Density-matrix conditions for the anion of maleic anhydride in the Pariser–Parr–Pople model

The neutral parent is C₄H₂O₃, with the SMILES O=C1C=CC(=O)O1. Its seven heavy atoms, numbered in that order, have one π orbital each, and the seven bonds are 1–2–3–4–5–6, 2–7 and 5–7. The Hamiltonian is H = −t Σ hᵢⱼ + Σ εᵢnᵢ + U Σ nᵢ↑nᵢ↓ + Σ Vᵢⱼ(nᵢ − zᵢ)(nⱼ − zⱼ), where hᵢⱼ = Σσ (c†ᵢσ cⱼσ + h.c.) hops along a bond. Here t = 2.4 eV and U = 8 eV. The site energy εᵢ is −4 eV on oxygens 1 and 6, −10 eV on oxygen 7, and 0 elsewhere. The core charge zᵢ is 2 on atom 7, and 1 elsewhere. The geometry is idealized as flat, with bonds of 1.4 Å, regular rings and radial bonds from the rings. The last sum has each pair of atoms once. At r Å apart, Vᵢⱼ is the screened form U/(2√(1 + 0.6117r²)) rounded to 0.01 eV, which at the shortest distances gives 2.70 eV at 1.40 Å, 1.97 eV at 2.265 Å and 1.82 eV at 2.495 Å.

We bound E₀, the lowest energy of this finite lattice model with nine π electrons and any spin, by minimizing ⟨H⟩ under conditions that every two-electron density matrix obeys. The dual solutions are verified in interval arithmetic.

Bounds are rounded outwards (lower ones down, upper ones up). Gaps, gains and their percentages come from the printed numbers.

The Hückel levels are −11.184, −5.274, −5.089, −2.966, −0.426, 2.839 and 4.100 eV, so nine free electrons leave an open shell, with one in the orbital at −0.426 eV. The best determinant found gives E₀ ≤ −27.912 eV and a Lanczos vector of spin 1/2 over 735 determinants gives E₀ ≤ −28.571 eV, a correlation energy of 0.659 eV.

Averaged over spin rotations and the symmetry (1↔6, 2↔5, 3↔4), the one- and two-electron density matrices have 353 distinct entries, which fix ⟨H⟩ and are tied by ⟨Σnᵢ⟩ = 9 and ⟨c†c(Σnᵢ − 9)⟩ = 0. Condition D asks for ⟨A†A⟩ ≥ 0 for every combination A of products cc, which gives blocks of 28 singlet and 21 triplet pairs. Alone, it lets all 36 electron pairs take the ground state of two electrons with the one-body terms divided by 8, after the products of charges are expanded. That energy is at least −3.5644 eV for a singlet and −3.5361 eV for a triplet, so E₀ ≥ 55.33 + 36×(−3.5644) = −72.9884 eV. This puts 6.39 electrons in one orbital.

Q does the same for c†c†, and G for c†c less a constant, with 49 charge and 49 spin operators. T1 and T2 ask for ⟨A†A + AA†⟩ ≥ 0 with A made of ccc or of c†cc, in which three-electron terms cancel; T2 has 343 spin-½ and 147 spin-3/2 operators. Symmetry splits the blocks further.

conditions | largest block | seconds | E₀ ≥ | gap/correlation energy
DQ | 16 | 0.3 | −29.466 | 136%
DG | 25 | 0.7 | −29.355 | 119%
DQG | 25 | 0.7 | −28.761 | 29%
DQG + T1 | 56 | 1.7 | −28.649 | 12%
DQG + T2 terms within a bond | 25 | 0.8 | −28.761 | 29%
DQG + T2 terms on any two atoms | 67 | 1.2 | −28.720 | 23%
DQG + T1 + T2 | 172 | 13 | −28.604 | 5.0%
DQG at Sᶻ = ½, without the spin average | 49 | 6.4 | −28.638 | 10%

The optima found violate the missing conditions by these lowest eigenvalues, for A with a unit vector of coefficients over distinct products of spin orbitals.

optimum | Q (singlet, triplet) | G (charge, spin) | T1 (spin ½, 3/2) | T2 (spin ½, 3/2)
D | −3.2, −3.2 | −12, −22 | −3.5, −3.5 | −22, −22
DQ | imposed | −0.084, −0.097 | −0.067, −0.023 | −0.18, −0.11
DG | −0.13, −0.040 | imposed | −0.12, −0.045 | −0.14, −0.065
DQG | imposed | imposed | −0.015, −0.0060 | −0.025, −0.012
DQG + T1 | imposed | imposed | imposed | −0.0061, −0.0038

A most violated T2 operator at the DQG optimum has 1%, 41% and 58% of its weight on one, two and three atoms. Of the 0.157 eV that T1 and T2 gain together, T1 alone brings 71% and T2 within bonds 0%. Taking one block out of DQG lowers its unrounded bound (in eV) by 0.467 for Q's singlets, 0.224 for G's spin block, 0.184 for G's charge block, 0.135 for D's singlets, 0.022 for Q's triplets and 0.001 for D's triplets. Some of the uncertified optimal moments compare with the symmetry-averaged trial state's as follows.

moment | DQ | DQG | all five | trial state
⟨n₁⟩ | 1.592 | 1.613 | 1.625 | 1.627
⟨n₂⟩ | 0.930 | 0.901 | 0.894 | 0.892
⟨n₃⟩ | 1.084 | 1.085 | 1.081 | 1.081
⟨n₇⟩ | 1.787 | 1.801 | 1.799 | 1.800
⟨n₁↑n₁↓⟩ | 0.595 | 0.620 | 0.635 | 0.638
⟨n₂↑n₂↓⟩ | 0.113 | 0.142 | 0.147 | 0.148
⟨n₃↑n₃↓⟩ | 0.183 | 0.214 | 0.221 | 0.223
⟨n₇↑n₇↓⟩ | 0.789 | 0.805 | 0.804 | 0.806
⟨h₁₂⟩ | 1.113 | 1.141 | 1.142 | 1.145
⟨h₂₃⟩ | 1.092 | 1.085 | 1.078 | 1.076
⟨h₂₇⟩ | 0.709 | 0.699 | 0.707 | 0.707
⟨h₃₄⟩ | 1.282 | 1.265 | 1.290 | 1.296
⟨S₁·S₂⟩ | −0.199 | −0.160 | −0.149 | −0.148
⟨S₂·S₃⟩ | −0.254 | −0.172 | −0.158 | −0.155
⟨S₂·S₇⟩ | −0.078 | −0.055 | −0.056 | −0.055
⟨S₃·S₄⟩ | −0.342 | −0.247 | −0.247 | −0.246
natural occupation 4 | 1.946 | 1.940 | 1.944 | 1.948
natural occupation 5 | 1.036 | 1.026 | 1.015 | 1.007
natural occupation 6 | 0.054 | 0.053 | 0.049 | 0.049

As the electron number N varies, the first three rungs give these lower bounds.

N | best determinant | trial spin | E₀ ≤ | DQ | DG | DQG | last gap/correlation energy
6 | −29.544 | 0 | −30.408 | −31.362 | −30.805 | −30.630 | 26%
7 | −32.397 | 1/2 | −33.323 | −34.487 | −33.886 | −33.643 | 35%
8 | −32.180 | 0 | −33.321 | −34.245 | −33.641 | −33.439 | 10%
9 | −27.912 | 1/2 | −28.571 | −29.466 | −29.355 | −28.761 | 29%
10 | −20.768 | 0 | −21.542 | −22.125 | −21.854 | −21.575 | 4.3%